Bounds from closed walks for the mass-imbalanced Hubbard model on a two-dimensional net with four-rings, 12-rings and five sites per cell at n = 1

Spin-½ electrons move on an infinite two-dimensional lattice with sites A, B, C, D and E in each cell. Each cell's bonds, with the far end's cell offset in brackets, are of three types:
  α: A–B, with t↑ = 1, t↓ = 0.5
  β: B–E, E–B(1,1), with t↑ = 1, t↓ = 0.5
  γ: A–C, A–D, A–D(1,0), C–A(1,0), with t↑ = 2, t↓ = 1
Coordination numbers are 5 for A, 3 for B, and 2 for C, D and E.

  H = Σ_bonds [−t↑ T↑_ij − t↓ T↓_ij] + Σ_sites U d_i,

with T↑_ij = c†_i↑ c_j↑ + h.c., T↓_ij = c†_i↓ c_j↓ + h.c., n_i = n_i↑ + n_i↓ and d_i = n_i↑ n_i↓. Here U = 8. There is n = 1 electron per site, with any magnetization, and e is the ground-state energy per site. What do closed walks prove about e and ⟨d⟩?

Bounds are rounded outwards (lower ones down, upper ones up). Gaps come from the printed bounds, as does the percentage after “at least”, which is rounded down.

The Langer–Mattis bound. The lattice is bipartite, with A and E on one side and B, C and D on the other, so averaging over particle–hole conjugation makes every ⟨n_iσ⟩ = ½. Then b_iσ = (2n_i,−σ − 1)c_iσ has {b, b†} = 1 and ⟨{c, b†}⟩ = 0, so c and b obey Pauli's principle as two orbitals would. Since d = (c†b + b†c)/4 + n_σ/2, H is quadratic in them apart from U/4 per site, and a level ε of the spin-up hopping matrix gives the block [[ε, 4/3], [4/3, 0]] for spin up and 0.5 times that for spin down, with U shared in the ratio of the hoppings. Filling the negative levels gives
  e ≥ 2 − avg √(0.5625ε² + 4),
where avg is the mean over that matrix's spectrum. The Fermi sea of the mean hopping in a staggered magnetic field ±Δ has ⟨d_i⟩ = ¼ − m_i², m_i being its staggered shift of ⟨n_i↑⟩. With |U|m² ≥ 2Δm − Δ²/|U|,
  e ≤ 2 + Δ²/8 − avg √(0.5625ε² + Δ²).

At wave vector k the levels solve ε⁵ − (19 + 16 cos k₁ + 2 cos(k₁ + k₂))ε³ + (32 + 32 cos k₁ + 16 cos k₂ + 32 cos(k₁ + k₂) + 16 cos(2k₁ + k₂))ε = 0. Let w count the walks of j steps to each site, weighted by the product of their t. Then Σw², averaged over the start, is M_2j = avg ε^2j.
  From A, by j:
    1: 2 on C(−1,0), C, D, D(1,0); 1 on B. Σw² = 17.
    2: 17 on A; 8 on A(−1,0), A(1,0); 1 on E(−1,−1), E. Σw² = 419.
    3: 50 on C(−1,0), C, D, D(1,0); 19 on B; 16 on C(−2,0), D(−1,0), C(1,0), D(2,0); 8 on B(−1,0), B(1,0); 1 on B(−1,−1), B(1,1). Σw² = 11515.
    4: 419 on A; 272 on A(−1,0), A(1,0); 64 on A(−2,0), A(2,0); 20 on E(−1,−1), E; 8 on E(−2,−1), E(−1,0), E(0,−1), E(1,0); 1 on E(−2,−2), A(−1,−1), A(1,1), E(1,1). Σw² = 332781.
  From B, by j:
    1: 1 on E(−1,−1), A, E. Σw² = 3.
    2: 3 on B; 2 on C(−1,0), C, D, D(1,0); 1 on B(−1,−1), B(1,1). Σw² = 27.
    3: 19 on A; 8 on A(−1,0), A(1,0); 4 on E(−1,−1), E; 1 on E(−2,−2), A(−1,−1), A(1,1), E(1,1). Σw² = 525.
    4: 54 on 4 sites; 27 on B; 16 on 4 sites; 8 on B(−1,0), B(1,0); 6 on B(−1,−1), B(1,1); 2 on 8 sites; 1 on B(−2,−2), B(2,2). Σw² = 13651.
  From C (and likewise D), by j:
    1: 2 on A, A(1,0). Σw² = 8.
    2: 8 on C, D(1,0); 4 on C(−1,0), D, C(1,0), D(2,0); 2 on B, B(1,0). Σw² = 200.
    3: 50 on A, A(1,0); 16 on A(−1,0), A(2,0); 2 on E(−1,−1), E(0,−1), E, E(1,0). Σw² = 5528.
    4: 200 on C, D(1,0); 132 on C(−1,0), D, C(1,0), D(2,0); 54 on B, B(1,0); 32 on C(−2,0), D(−1,0), C(2,0), D(3,0); 16 on B(−1,0), B(2,0); 2 on B(−1,−1), B(0,−1), B(1,1), B(2,1). Σw² = 160152.
  From E, by j:
    1: 1 on B, B(1,1). Σw² = 2.
    2: 2 on E; 1 on E(−1,−1), A, A(1,1), E(1,1). Σw² = 8.
    3: 4 on B, B(1,1); 2 on C(−1,0), C, D, C(0,1), D(1,0), C(1,1), D(1,1), D(2,1); 1 on B(−1,−1), B(2,2). Σw² = 66.
    4: 20 on A, A(1,1); 8 on A(−1,0), E, A(0,1), A(1,0), A(2,1); 5 on E(−1,−1), E(1,1); 1 on E(−2,−2), A(−1,−1), A(2,2), E(2,2). Σw² = 1174.
    5: 56 on 8 sites; 33 on B, B(1,1); 16 on 8 sites; 8 on 4 sites; 7 on B(−1,−1), B(2,2); 2 on 8 sites; 1 on B(−2,−2), B(3,3). Σw² = 29702.
Carried on to j = 6, this gives M_2 = (17 + 3 + 2 × 8 + 2)/5 = 7.6, M_4 = (419 + 27 + 2 × 200 + 8)/5 = 170.8, M_6 = (11515 + 525 + 2 × 5528 + 66)/5 = 4632.4, M_8 = (332781 + 13651 + 2 × 160152 + 1174)/5 = 133582, M_10 = 3970915.6 and M_12 ≈ 120290000. Numbers marked ≈ are rounded from exact fractions, which the later steps use.

In x = ε², the square root has negative even derivatives and positive odd ones. So Gauss's quadrature overestimates its mean, and Radau's, with an extra node at x = 0, underestimates it.
  One Gauss node, at M_2: e ≥ 2 − √(0.5625 × 7.6 + 4) ≥ −0.8767.
  One Radau node, at M_4/M_2 = 427/19 with weight M_2²/M_4 = 722/2135, and Δ = 3.6: 2 + 1.62 − (1413/2135) × 3.6 − (722/2135)√(0.5625 × 427/19 + 12.96) gives e ≤ −0.4736.
More nodes are zeros of the orthogonal polynomials P_(j+1) = εP_j − a_j P_(j−1), with a_j = 7.6, 1413/95, 20950/2983, ≈7.6302, ≈8.7547, ≈8.8616. An equation with ≈ has rounded coefficients, and the nodes solve the exact one. Each sum is of weight × square root, and its bound is certified from unrounded values.
  Gauss, to M_6: 157x² − 4631x + 8380 = 0 at 1.93670 and 27.56011; 0.77898 × 2.25597 + 0.22102 × 4.41617 ≈ 2.73342, so e ≥ −0.7335.
  Radau, to M_8, Δ = 3.6: 2095x² − 77781x + 471068 = 0 at 7.62047 and 29.50650; 0.50472 × 3.60000 + 0.32048 × 4.15289 + 0.17480 × 5.43667 ≈ 4.09824, so e ≤ −0.4782.
  Gauss, to M_10: x³ − 45.882x² + 483.09x − 467.29 ≈ 0 at 1.07435, 14.21994 and 30.58739; 0.68360 × 2.14577 + 0.17182 × 3.46392 + 0.14458 × 4.60493 ≈ 2.72780, so e ≥ −0.7278.
  Radau, to M_12, Δ = 3.6: x³ − 54.743x² + 812.09x − 2459.9 ≈ 0 at 4.05567, 19.36160 and 31.32601; 0.40884 × 3.60000 + 0.34529 × 3.90401 + 0.12557 × 4.88374 + 0.12030 × 5.53000 ≈ 4.09835, so e ≤ −0.4783.
Walks of 16 steps give −0.7273 ≤ e ≤ −0.4783, and of 24 or 32 steps give −0.7272 ≤ e ≤ −0.4783, in <0.1 s. By Radau's rule the lower formula is at most −0.7271.

Anderson's bound instead spreads one cell of H − μN over equivalent terms of an operator h on the sites A00 B00 C00 E00 A10 D10, numbered from 1, and takes its lowest level over all particle numbers. Sites are named by position, so B10 is site B of cell (1,0). The best weights, at μ = 4, round to
  h = −0.5 T↓_12 − T↓_24 − 2.41(T↓_13 + T↓_16)/2 − 1.59(T↓_35 + T↓_56)/2 − T↑_12 − 2 T↑_24 − 4.64(T↑_13 + T↑_16)/2 − 3.36(T↑_35 + T↑_56)/2 + 7.24 d_1 + 0.76 d_5 + 8 d_2 + 16(d_3 + d_6)/2 + 8 d_4 − 3.62 n_1 − 0.38 n_5 − 4 n_2 − 8(n_3 + n_6)/2 − 4 n_4.
With 0, 1, 2, … electrons the lowest levels are about 0.00, −7.69, −13.64, −18.08, −21.11, −23.61, −24.262, −23.61, −21.11, −18.08, −13.64, −7.69, 0.00. The proved minimum gives e ≥ [−24.2624 + 4 × 5]/5 ≥ −0.8525.
Below, U varies, and the best bounds' gap is relative to |upper bound|.
U | Langer–Mattis | cluster | upper bound | gap
2 | −1.1951 | −1.4739 | −1.0690 | 12%
4 | −0.9893 | −1.2010 | −0.7779 | 27%
8 | −0.7272 | −0.8525 | −0.4783 | 52%
16 | −0.4605 | −0.5181 | −0.2588 | 78%
32 | −0.2554 | −0.2797 | −0.1324 | 93%
The cluster is better in no row. At large U the two formulas tend to −8.55/|U| and −4.275/|U|.

At U = 8, a matrix-product state of bond dimension 120 on independent strips improves the upper bound to −0.5376, so at least 23% of the gap between the two 32-step bounds lies on the upper side. Thus −0.7272 ≤ e ≤ −0.5376. The lower bound comes from walks of 32 steps, by a separate certificate that is not shown. Since e is concave in U with slope ⟨d⟩, the chord to U = 32 gives ⟨d⟩ ≥ (−0.2554 + 0.5376)/24 ≥ 0.011, and that to U = 2 gives ⟨d⟩ ≤ (−0.5376 + 1.1951)/6 ≤ 0.110. Uncertified, the lower formula's slope is 0.050, and the best trial state has 0.048.